TM gap above band 3 of a hexagonal photonic crystal of round rods, with plane group p6

Light in the plane of an infinite crystal obeys −∇²E = (2πν)² εE, for the field perpendicular to the plane, where ν is 1 over the vacuum wavelength. The cell is spanned by two unit vectors 120° apart. With centres in fractional coordinates, ε = 9 in discs of radius 0.08 centred at (0.1, 2/3), (1/3, 13/30), (13/30, 0.1), (17/30, 0.9), (2/3, 17/30) and (0.9, 1/3); and ε = 1 elsewhere. Bound max ν₃(k) and min ν₄(k) over the Brillouin zone.

Bounds, including that on |k|, are rounded outwards (lower ones down, upper ones up). So are the percentages that bound gap/midgap, which come from the printed bounds on ν.

Wave vectors are listed in the reciprocal basis, so exp(2πi G·r) is periodic for integers G = (h, j), and |G|² = (4/3)[h² + hj + j²]. The discs fill f = 6×π×0.08²/(√3/2) ≈ 0.1393 of the cell. So ε has mean 2.114 and Fourier coefficients 8 × f F S, where F = 2J₁(x)/x at x = 2π|G| × radius, and S is the mean of exp(−2πi G·r) over the centres. These are the first few, with each entry calculated from unrounded values:

G | G² | x | F | S | coefficient
(1, 0) | 4/3 | 0.58 | 0.958 | −0.202 | −0.215
(1, 1) | 4 | 1.01 | 0.879 | −0.256 | −0.251
(2, 0) | 16/3 | 1.16 | 0.841 | 0.159 | 0.149
(1, 2) | 28/3 | 1.54 | 0.733 | −0.425 | −0.347
(2, 1) | 28/3 | 1.54 | 0.733 | 0.819 | 0.669
(3, 0) | 12 | 1.74 | 0.666 | 0.127 | 0.094
(2, 2) | 16 | 2.01 | 0.573 | −0.348 | −0.222

Write [g] for a function's matrix in the kept plane waves. Ritz's method, with [ε], gives upper bounds. By Cauchy–Schwarz, multiplication by a positive g is at least the operator that is [1/g]⁻¹ on those waves and 0 on the rest. Apply that to g = c − ε, with a constant c > 9. The omitted waves then decouple and see ε = c. So replacing [ε] by c − [1/g]⁻¹ gives lower bounds, so long as each omitted wave has |k + G|² ≥ cν².

Symmetry and time reversal leave 1/6 of the zone, a triangle with corners Γ = (0, 0), K′ = (2/3, −1/3) and K = (1/3, 1/3). There |k| ≤ 0.667, so c = (least omitted |G| − 0.667)²/0.81², rounded down, serves up to ν = 0.81. Where a coarse search puts the edges:

waves | next G² | c | ν₃ at Γ | ν₄ at M = (1/2, 0) | time
13 | 16/3 | 4.11 | ≤ 0.682, no lower bound | ≤ 0.731, no lower bound | 3 ms
43 | 52/3 | 18.6 | [0.608, 0.655] | [0.643, 0.688] | 9 ms
121 | 48 | 59.7 | [0.6399, 0.6446] | [0.6741, 0.6785] | 31 ms
349 | 388/3 | 174 | [0.64312, 0.64410] | [0.67701, 0.67793] | 0.3 s

With 349 waves, the symmetry points and corners have:

k | vacuum ν² | ν₃ | ν₄
Γ | 0, 4/3 (×6) | [0.643, 0.645] | [0.712, 0.714]
M = (1/2, 0) | 1/3 (×2), 1 (×2) | [0.598, 0.600] | [0.677, 0.678]
K′ | 4/9 (×3), 16/9 (×3) | [0.482, 0.484] | [0.760, 0.762]

The quadratic form is convex in k. So on a triangle, the top Ritz value in the centre's three lowest states is greatest at a corner, and bounds ν₃ from above. Five triangles give ν₃ ≤ 0.6832:

corners | its ν there
Γ, (1/3, −1/6), (1/6, 1/6) | 0.6784, 0.6310, 0.6309
(1/6, 1/6), (1/3, −1/6), (1/3, 1/12) | 0.6060, 0.6536, 0.5956
(1/6, 1/6), (1/3, 1/12), K | 0.5877, 0.5941, 0.4889
(1/3, −1/6), (1/2, 0), K | 0.6832, 0.6078, 0.5360
(1/3, −1/6), K′, (1/2, 0) | 0.5898, 0.4895, 0.6291

For ν₄, take the lower-bound form, replace it by its tangent in k at the centre, and add a large penalty, of rank three, on its own three lowest states there. The least eigenvalue is then at most ν₄², and concave in k, so it's least at a corner. Five triangles give ν₄ ≥ 0.6408, as the worst cell keeps the better bound that the same test gave on a larger cell, from which it was cut:

corners | its ν there | bound kept from a larger cell
Γ, (1/3, −1/6), (1/6, 1/6) | 0.6898, 0.6813, 0.6823 | –
(1/6, 1/6), (1/3, −1/6), K | 0.7207, 0.5989, 0.7363 | 0.6408 on Γ, (1/3, −1/6), K
(1/3, −1/6), (1/2, 0), (1/3, 1/12) | 0.7005, 0.6685, 0.6654 | –
(1/3, −1/6), K′, (1/2, 0) | 0.7148, 0.7524, 0.6471 | –
(1/3, 1/12), (1/2, 0), K | 0.6911, 0.6536, 0.7507 | –

Now bisect the worst cell repeatedly, each half keeping its parent's bound if that is better.

triangles | max ν₃ ≤ | min ν₄ ≥ | gap/midgap ≥ | time
1 + 1 | 0.7179 | 0.6292 | not proved | 0.1 s
5 + 5 | 0.6832 | 0.6408 | not proved | 0.6 s
20 + 20 | 0.6446 | 0.6670 | 3.4% | 2.5 s
80 + 80 | 0.6441 | 0.6769 | 4.9% | 9.3 s

So 0.6441 < ν < 0.6769 has no TM mode. Conversely ν₃ ≥ 0.64312 at Γ and ν₄ ≤ 0.67793 at M = (1/2, 0), which encloses both edges and limits the ratio to 5.3%. Before rounding, the cutoff's uncertainty in those two levels makes up nearly all of the enclosures' combined width. Those two Ritz states hold 82% and 71% of their electric energy where ε = 9.

TE modes fill this gap: band 2 runs from below 0.527 at M = (1/2, 0) to above 0.809 at Γ.

With 151 waves and other sizes:

radius | max ν₃ | min ν₄
0.065 | [0.717, 0.725] | [0.742, 0.749]
0.075 | [0.662, 0.669] | [0.694, 0.701]
0.085 | [0.616, 0.623] | [0.652, 0.658]
0.095 | [0.578, 0.584] | [0.615, 0.621]